Rotational levels of ⁸⁸Sr³⁵Cl⁺ up to J = 80

For the ¹Σ⁺ state of ⁸⁸Sr³⁵Cl⁺, let ρ = r/(2.485 Å) > 0 be the scaled bond length and z = 1 − 1/ρ. At rotational quantum number J, in cm⁻¹,

H_J = 0.1091(−d²/dρ² + J(J + 1)/ρ²) + V, V = 294200z² − 311000z³ − 280000z⁴ + 22000z⁵ + 15000000z⁶.

The constant B = 0.1091 belongs to the reduced mass 25.017 u. V was fitted to CCSD(T)/def2-TZVPP energies from 2.24 to 2.81 Å (rms error 0.9 cm⁻¹ about its unrounded minimum) and made to keep a single well outside that range; the rounded numbers define H_J.

Bound the lowest eigenvalue E(J) for J ≤ 80, and the rotational constant B₀ = 0.1091⟨1/ρ²⟩ of the J = 0 state. All claims are about this model, not about experiment.

Bounds, including the coefficients of linear ones, the range of B₀'s percentage change and any figure marked "at least", are rounded outwards (lower ones down, upper ones up). Gaps and percentages come from the printed numbers.

By Sturm's theorem V ≥ 244700z² for all z < 1. The right side is Kratzer's potential, 244700/ρ² − 489400/ρ + 244700. Its 1/ρ² term joins the centrifugal one, leaving a Coulomb problem at any J. With g = 244700/0.1091 = 2242896.43 and n = ½ + √(g + (J + ½)²),

E(J) ≥ 244700·(1 − g/n²).

At J = 0, n = 1498.130353 and E ≥ 163.3; at J = 80, n = 1500.292211 and E ≥ 867.5. The curve 245000(z − 0.0003)² − 1, also under V and with its own g = 2245646.20, gives a lower bound β on the next level when n is raised by 1.

Trial functions ρ^p exp(−bρ) have rational moments. For J = 0 take p = 1641.8 and b = 1640, so that (3283.6 − k)⟨zᵏ⁺¹⟩ = (3.6 − 2k)⟨zᵏ⟩ + k⟨zᵏ⁻¹⟩ and ⟨z⟩ = 0.00110, ⟨z²⟩ = 0.000305171, ⟨z³⟩ = 6.310×10⁻⁷, ⟨z⁴⟩ = 2.79×10⁻⁷, ⟨z⁵⟩ = 3.96×10⁻¹⁰ and ⟨z⁶⟩ = 4.24×10⁻¹⁰. The kinetic energy is 0.1091·1640²/3282.6 = 89.3911 and ⟨V⟩ = 89.7813 − 0.1962 − 0.0780 + 9×10⁻⁶ + 0.0064. The sum ε, rounded up below, is an upper bound, and with the variance σ² Temple's lower bound is ε − σ²/(β − ε).

J | Kratzer's bound | p | b | ε | σ² | β | Temple's bound
0 | 163.3 | 1641.8 | 1640 | 178.905 | 16.4 | 488.4 | 178.851
20 | 209.1 | 1642.05 | 1640 | 224.634 | 16.4 | 534.1 | 224.580
40 | 341.9 | 1639.8 | 1637 | 357.384 | 16.4 | 666.6 | 357.330
60 | 561.5 | 1638 | 1634 | 576.918 | 16.5 | 885.6 | 576.863
80 | 867.5 | 1635.7 | 1630 | 882.843 | 16.6 | 1190.8 | 882.788

At J = 80 the gap between the bounds, relative to the rotational energy 703.9, is 2.2% with Kratzer's curve (200 ms) and 0.0078% with Temple's (60 ms, given β). Mixing in the powers ρ^(p−2) to ρ^(p+2) gives [882.826422, 882.826434], or 1.7×10⁻⁶% (4 ms, given β, p and b), and with ρ^(p−4) to ρ^(p+4) the gap is 1.4×10⁻⁷% (8 ms). Those nine functions give 178.889219 ≤ E(0) ≤ 178.889220, 224.617898 ≤ E(20) ≤ 224.617899, 357.367770 ≤ E(40) ≤ 357.367771, 576.901584 ≤ E(60) ≤ 576.901585 and 882.826431 ≤ E(80) ≤ 882.826432.

H_J is linear in λ = J(J + 1), so E is a minimum of linear functions and concave in λ. It lies above the chord from λ = 0 to 6480, and below the line given by the J = 0 trial function, whose ⟨1/ρ²⟩ is 3280²/(3283.6·3282.6). For all 81 values of J at once,

178.889 + 0.108632λ ≤ E(J) ≤ 178.905 + 0.108895λ.

At J = 40 (λ = 1640) this reads 357.04548 ≤ E ≤ 357.4928. The chord loses 0.32 there, against 15 for Kratzer's curve.

B₀ is the slope at λ = 0, so it lies between the slopes of the chords on either side. The operator is just as well defined for the unphysical λ = ±¼. Thirteen functions give E ≥ 178.8619953259 at λ = −¼, E ≤ 178.8892190340 at 0 and E ≥ 178.9164427368 at ¼, so 0.108894811 ≤ B₀ ≤ 0.108894833. Zero-point motion thus changes the rotational constant of ⁸⁸Sr³⁵Cl⁺ by −0.1881% to −0.1880%. Dunham's first-order estimate, with ω = 2√(0.1091·294200) and a₁ = −311000/294200 − 2, is B + 3B²(1 + a₁)/ω = 0.108894996, too high by at least 1.6×10⁻⁷.

Concavity also makes the rigid rotor E(0) + B₀λ an upper bound. Its certified excess, beside the usual centrifugal estimate (0.1091²/294200)λ², is:

J | excess | estimate
20 | [0.007140, 0.007152] | 0.00713683
40 | [0.108938, 0.108977] | 0.108816
60 | [0.542642, 0.542725] | 0.541962
80 | [1.70116, 1.70131] | 1.69886

At J = 80 the estimate is too low by at least 0.0023.

Gaps and ratios use the printed bounds unless stated. Intermediate decimals and uncertified values are each rounded from full precision.